Heat-bath dynamics of the Blume–Emery–Griffiths chain

Each site of an infinite chain has a spin +, 0 or −. A configuration's weight has a factor 3 for each bond ++ or −−, 1/2 for each spin 0 and 2 for each spin +. At rate 1 each site is redrawn given all the others. Bound the generator's gap Δ in equilibrium.

All bounds are rounded outwards (lower ones down, upper ones up). The percentage width comes from the printed bounds.

Minus the generator is H = Σhᵢ, with projectors hᵢ = 1 − (conditional average over site i). In each context, with a dot for that site, the odds of +:0:− are
36:1:2 in +·+
12:1:2 in +·0 0·+
12:1:6 in +·− −·+
4:1:2 in 0·0
4:1:6 in 0·− −·0
4:1:18 in −·−

Path coupling gives Δ ≥ κ if a one-site difference between two copies always heals faster, by κ, than it spreads. The difference heals at rate 1, and spreads at the total variation by which it shifts a neighbour's law. When the site beyond is +, 0, −, that is:
difference | either side | worst total
+/0 | 8/65, 8/35, 56/209 | 112/209
+/− | 72/247, 24/55, 204/437 | 408/437
0/− | 52/285, 20/77, 60/253 | 40/77
So κ = 1 − 408/437 = 29/437.

On 2 free sites (in parentheses) between fixed ones, the slowest blocks of H are
+(++,+0,+−,0+,00,0−,−+,−0,−−)− (and 1 more with this spectrum): eigenvalues 0, 0.641, 0.963, 1.04, 1.36, …
0(++,+0,+−,0+,00,0−,−+,−0,−−)0: [[462,−77,−154,−77,0,0,−154,0,0], [−924,1573,−154,0,−165,0,0,−330,0], [−924,−77,1736,0,0,−105,0,0,−630], [−924,0,0,1573,−165,−330,−154,0,0], [0,−660,0,−660,1980,−330,0,−330,0], [0,0,−420,−660,−165,1875,0,0,−630], [−924,0,0,−77,0,0,1736,−105,−630], [0,−660,0,0,−165,0,−420,1875,−630], [0,0,−420,0,0,−105,−420,−105,1050]]/1155, characteristic polynomial x(x − 2)⁴(1155x² − 1746x + 623)(1155x² − 2874x + 1751), eigenvalues 0, 0.577, 0.934, 1.07, 1.42, …
0(++,+0,+−,0+,00,0−,−+,−0,−−)− (and 1 more with this spectrum): eigenvalues 0, 0.557, 0.947, 1.05, 1.44, …
−(++,+0,+−,0+,00,0−,−+,−0,−−)−: characteristic polynomial x(x − 2)⁴(4807x² − 7186x + 2475)(4807x² − 12042x + 7331), eigenvalues 0, 0.538, 0.957, 1.04, 1.46, …

A short certificate, checked exactly, is M = {h₁,h₂} + ΣᵢΣ_P aᵢ(P) Pᵢ ≥ 0, where h = ΣP, with one projector P for each context:
context | a₁, a₂ | 1 − Σa
+·+, 0·0, 0·−, −·− | 0.4, 0.38 | 0.22
+·0 | 0.3, 0.48 | 0.22
+·− | 0.2, 0.58 | 0.22
0·+ | 0.5, 0.28 | 0.22
−·+ | 0.6, 0.18 | 0.22
−·0 | 0.43, 0.35 | 0.22
The anticommutators have total weight 1 at distance 1, as in H², and farther terms commute and have products ≥ 0. So the translates of M add up to at most H² − 0.22H, and Δ ≥ 0.22.

The transfer matrix on +, 0, − is [[12,1,2], [4,1,2], [4,1,6]]/2. From 2x³ − 19x² + 38x − 8 = 0 its top eigenvalue is 6.788, with left vector (1, 0.1027, 0.2911) and right (1, 0.4107, 0.5823). Unrounded, these give P(++) = 0.730, P(+0) = 0.0250, P(+−) = 0.0708, P(0+) = 0.0250, P(00) = 0.00256, P(0−) = 0.00727, P(−+) = 0.0708, P(−0) = 0.00727, P(−−) = 0.0618, which add up to 1 before rounding.

Upper bounds. A test function Σₓe^(ikx)uₓ gives Δ ≤ f/S, its Dirichlet form over its variance, per site. Below, [w] is 1 where the string w occurs and 0 elsewhere. For u = spin at k = 0, f sums probability × rate × |change|² over one direction of each move that contributes: +(0→+)+ 0.01791 × 12/13 × 1; +(0→+)0 0.001839 × 4/5 × 1; +(0→+)− 0.005215 × 12/19 × 1; +(−→+)+ 0.03583 × 12/13 × 4; +(−→+)0 0.003678 × 4/5 × 4; +(−→+)− 0.03129 × 12/19 × 4; +(−→0)+ 0.03583 × 1/39 × 1; +(−→0)0 0.003678 × 1/15 × 1; +(−→0)− 0.03129 × 1/19 × 1; 0(0→+)+ 0.001839 × 4/5 × 1; 0(0→+)0 0.0001888 × 4/7 × 1; 0(0→+)− 0.0005354 × 4/11 × 1; 0(−→+)+ 0.003678 × 4/5 × 4; 0(−→+)0 0.0003777 × 4/7 × 4; 0(−→+)− 0.003213 × 4/11 × 4; 0(−→0)+ 0.003678 × 1/15 × 1; 0(−→0)0 0.0003777 × 1/7 × 1; 0(−→0)− 0.003213 × 1/11 × 1; −(0→+)+ 0.005215 × 12/19 × 1; −(0→+)0 0.0005354 × 4/11 × 1; −(0→+)− 0.001518 × 4/23 × 1; −(−→+)+ 0.03129 × 12/19 × 4; −(−→+)0 0.003213 × 4/11 × 4; −(−→+)− 0.02733 × 4/23 × 4; −(−→0)+ 0.03129 × 1/19 × 1; −(−→0)0 0.003213 × 1/11 × 1; −(−→0)− 0.02733 × 1/23 × 1. S is the Fourier sum of the covariances at all distances, and both come from unrounded values. The best few distinct bounds from each length of string, with k the best multiple of π/2 or π/3 for each u:
u | mean | covariance at distance 0, 1, … | k | S | f | Δ ≤
spin | 0.685 | 0.495, 0.180, 0.0656 | 0 | 1.062 | 0.3765 | 0.355
[+] | 0.825 | 0.144, 0.0484, 0.0175 | 0 | 0.2961 | 0.1126 | 0.381
[−] | 0.140 | 0.120, 0.0423, 0.0153 | 0 | 0.253 | 0.0923 | 0.365
[+] − [0] | 0.791 | 0.235, 0.0573, 0.0199 | 0 | 0.4122 | 0.1996 | 0.485
[++] | 0.730 | 0.197, 0.113, 0.0378 | 0 | 0.5413 | 0.2534 | 0.469
[−−] | 0.0618 | 0.0580, 0.0235, 0.00826 | 0 | 0.131 | 0.0695 | 0.531
[+++] | 0.645 | 0.229, 0.154, 0.0880 | 0 | 0.806 | 0.439 | 0.545
[−−−] | 0.0273 | 0.0266, 0.0113, 0.00459 | 0 | 0.0635 | 0.0442 | 0.697
Optimizing u on 2, 3, 4, 5 sites (6, 18, 54, 162 parameters, 0.2 s) gives Δ ≤ 0.352, 0.348, 0.347, 0.347 at k = 0.

Lower bounds. Let εₘ be the least nonzero level of m consecutive terms with the worst fixed boundary. Terms more than 1 apart commute, so their products are ≥ 0, and ‖h‖ ≤ 1. Squaring the block and adding its translates, as Knabe did, then gives Δ ≥ (mεₘ − 1)/(m − 1). Gosset and Mozgunov's weights j(m + 1 − j) on the terms give (35/32)(ε₅ − 1/7) at m = 5. More flexibly, a semidefinite program makes Σᵢⱼhᵢhⱼ/(m − |i − j|) − γΣhᵢ/m + Y⊗1 − 1⊗Y ≥ 0 on the block, where Y acts on the excited states of m − 1 terms, within each class of strings that they connect. Over all translates Y cancels and only distant products are missing, so H² ≥ γH and Δ ≥ γ.
m | largest matrix | εₘ ≥ | that boundary | Knabe | Gosset–Mozgunov | unknowns in Y | γ | seconds
2 | 9 | 0.5381 | −…− | 0.0762 | 0.0762 | 27 | 0.232 | 0.05
3 | 27 | 0.4043 | −…− | 0.106 | 0.144 | 324 | 0.300 | 0.2
4 | 81 | 0.3594 | −…− | 0.145 | 0.189 | 3159 | 0.333 | 11
5 | 243 | 0.3441 | −…− | 0.180 | 0.220 | – | not run | 0.2

What mattered at m = 3. Each version of that inequality is limited by a worst block state (uncertified), whose products at distance 0, 1, … add up to about the best γ, in units of its energy. With Y = 0 it has 25, 50, 25% of its energy on successive terms, whereas Y forces equal shares.
version | % of its energy in the leading contexts | products by distance | γ
Y = 0 | −·−: 35, +·−: 26, −·+: 26, +·+: 4, the rest: 9 | 1.000, −0.895, 0.005 | 0.110
no products beyond distance 1 | +·−: 27, −·+: 27, −·−: 26, +·+: 9, the rest: 11 | 1.000, −0.760 | 0.240
full | +·−: 27, −·+: 27, +·+: 18, −·−: 17, the rest: 11 | 1.000, −0.719, 0.019 | 0.300

So 0.333 ≤ Δ ≤ 0.347, a width of 4.0% of the upper bound.